Is NeHAr⁺ linear or bent?

Let ρ be the departure of the Ne–H–Ar angle of NeHAr⁺ from 180°, in radians, and model the bend as motion in a whole plane with radius ρ. In cm⁻¹,

H = −32.3∇² + V, V = 1576.9ρ² − 1052.9ρ⁴ + 581ρ⁶.

V was fitted to CCSD(T)/def2-TZVPP energies along a relaxed scan, cut at ρ = 0.6 to suit the fit (rms error 2 cm⁻¹), and K = 32.3 comes from the mass-weighted length of that path's inner part; the rounded numbers define H. Its levels E(n, ℓ) have n radial nodes and angular momentum ℓ. Bound γ = 1 − 4[E(0,1) − E(0,0)]/[E(1,0) − E(0,0)], which is −1 for a harmonic linear molecule and +1 for a rigidly bent one. All claims are about this model, not about experiment.

Bounds, including derived ones, are rounded outwards (lower ones down, upper ones up). Slacks come from the printed numbers.

V is lowest at 180°, with harmonic quantum 2√(32.3·1576.9) = 451.4. Put t = ρ². The uncertainty relation in sector ℓ is ⟨−∇²⟩⟨t⟩ ≥ (ℓ + 1)², so a line under V(t) gives a bound. V exceeds its tangent at t = b by (−1052.9 + 1162b + 581t)(t − b)², which is nonnegative only for b ≥ 0.906. For ℓ = 0, b = 0.907 gives −0.85 + 2√(32.3·1100.8166), so E(0,0) ≥ 376. For ℓ = 1, b = 0.907 gives −0.85 + 4√(32.3·1100.8166), so E(0,1) ≥ 753. For ℓ = 2, b = 0.91 gives −3.74 + 6√(32.3·1104.0003), so E(0,2) ≥ 1129.

From above, the radial function ρ^p exp(−kt) has ⟨tʲ⟩ = (p + 1)…(p + j)/(2k)ʲ and kinetic energy 2Kk(1 + ℓ²/p), or 2Kk at ℓ = 0. For ℓ = 0, p = 0 and k = 3 give kinetic energy 193.800 and ⟨V⟩ = 262.817 − 58.494 + 16.139, so E(0,0) ≤ 414.27. For ℓ = 1, p = 1 and k = 2.93 give kinetic energy 378.556 and ⟨V⟩ = 538.191 − 183.968 + 69.294, so E(0,1) ≤ 802.08. For ℓ = 2, p = 2 and k = 2.98 give kinetic energy 577.52 and ⟨V⟩ = 793.74 − 355.69 + 164.66, so E(0,2) ≤ 1180.3.

Barta's bound, the least local energy Hψ/ψ of a nodeless radial function, can follow the shape of V. The function exp(−1.118t)(1 + 0.469t)^(−4.4) has local energy

(411.063 + 404.553t + 26.9297t² − 95.2852t³ + 313.381t⁴ + 127.797t⁵)/(1 + 0.469t)²,

which dips to 411.06 at t = 0 and 411.16 at t = 0.34. The table gives its minimum, checked by Sturm's theorem, and each bound's slack, which is its distance to the opposite bound in the last row of the final table, relative to the zero-point energy 414.1.

ℓ | Barta's function | bound | slack | slack of the tangent | slack from above
0 | exp(−1.118t)(1 + 0.469t)^(−4.4) | 411.0 | 0.75% | 9.2% | 0.044%
1 | ρ exp(−2.538t)(1 + 2.57t)^(−0.23) | 795.1 | 1.6% | 12% | 0.11%
2 | ρ² exp(−1.71t)(1 + 0.348t)^(−3.6) | 1147 | 7.6% | 12% | 0.49%

E(1,0) has a node, so Barta's bound does not reach it. Write V = −1124.844 + 2045.06ρ² + (573.9 + 581ρ²)(ρ² − 1.4)², and replace the square of R = ρ² − 1.4 by RPR ≤ R², where P projects on N states of the oscillator in front (and likewise for ρR, with ρ times those states), as Bazley and Fox do. That lowers every level and leaves a finite matrix. With Ritz values from above, in N + 2 states:

N | E(0,0) | E(0,1) | E(0,2) | E(1,0) | γ | time
2 | [413.76, 414.10] | [799.4, 801.8] | [1172.0, 1178.5] | [1156, 1169] | [−1.093, −1.040] | 10 ms
4 | [414.0864, 414.0884] | [801.618, 801.641] | [1178.16, 1178.29] | [1167.02, 1167.60] | [−1.0590, −1.0571] | 10 ms
6 | [414.08803, 414.08812] | [801.63740, 801.63815] | [1178.2748, 1178.2795] | [1167.551, 1167.571] | [−1.05744, −1.05737] | 20 ms
8 | [414.08809, 414.08810] | [801.63799, 801.63805] | [1178.2789, 1178.2792] | [1167.5686, 1167.5695] | [−1.05739, −1.05738] | 20 ms

So in this model NeHAr⁺ is close to the linear limit. E(1,0) − E(0,2), which is zero for an oscillator, lies in [−10.711, −10.709].

Gaps and ratios use the printed bounds unless stated. Intermediate decimals and uncertified values are each rounded from full precision. The verdict uses the row N = 8.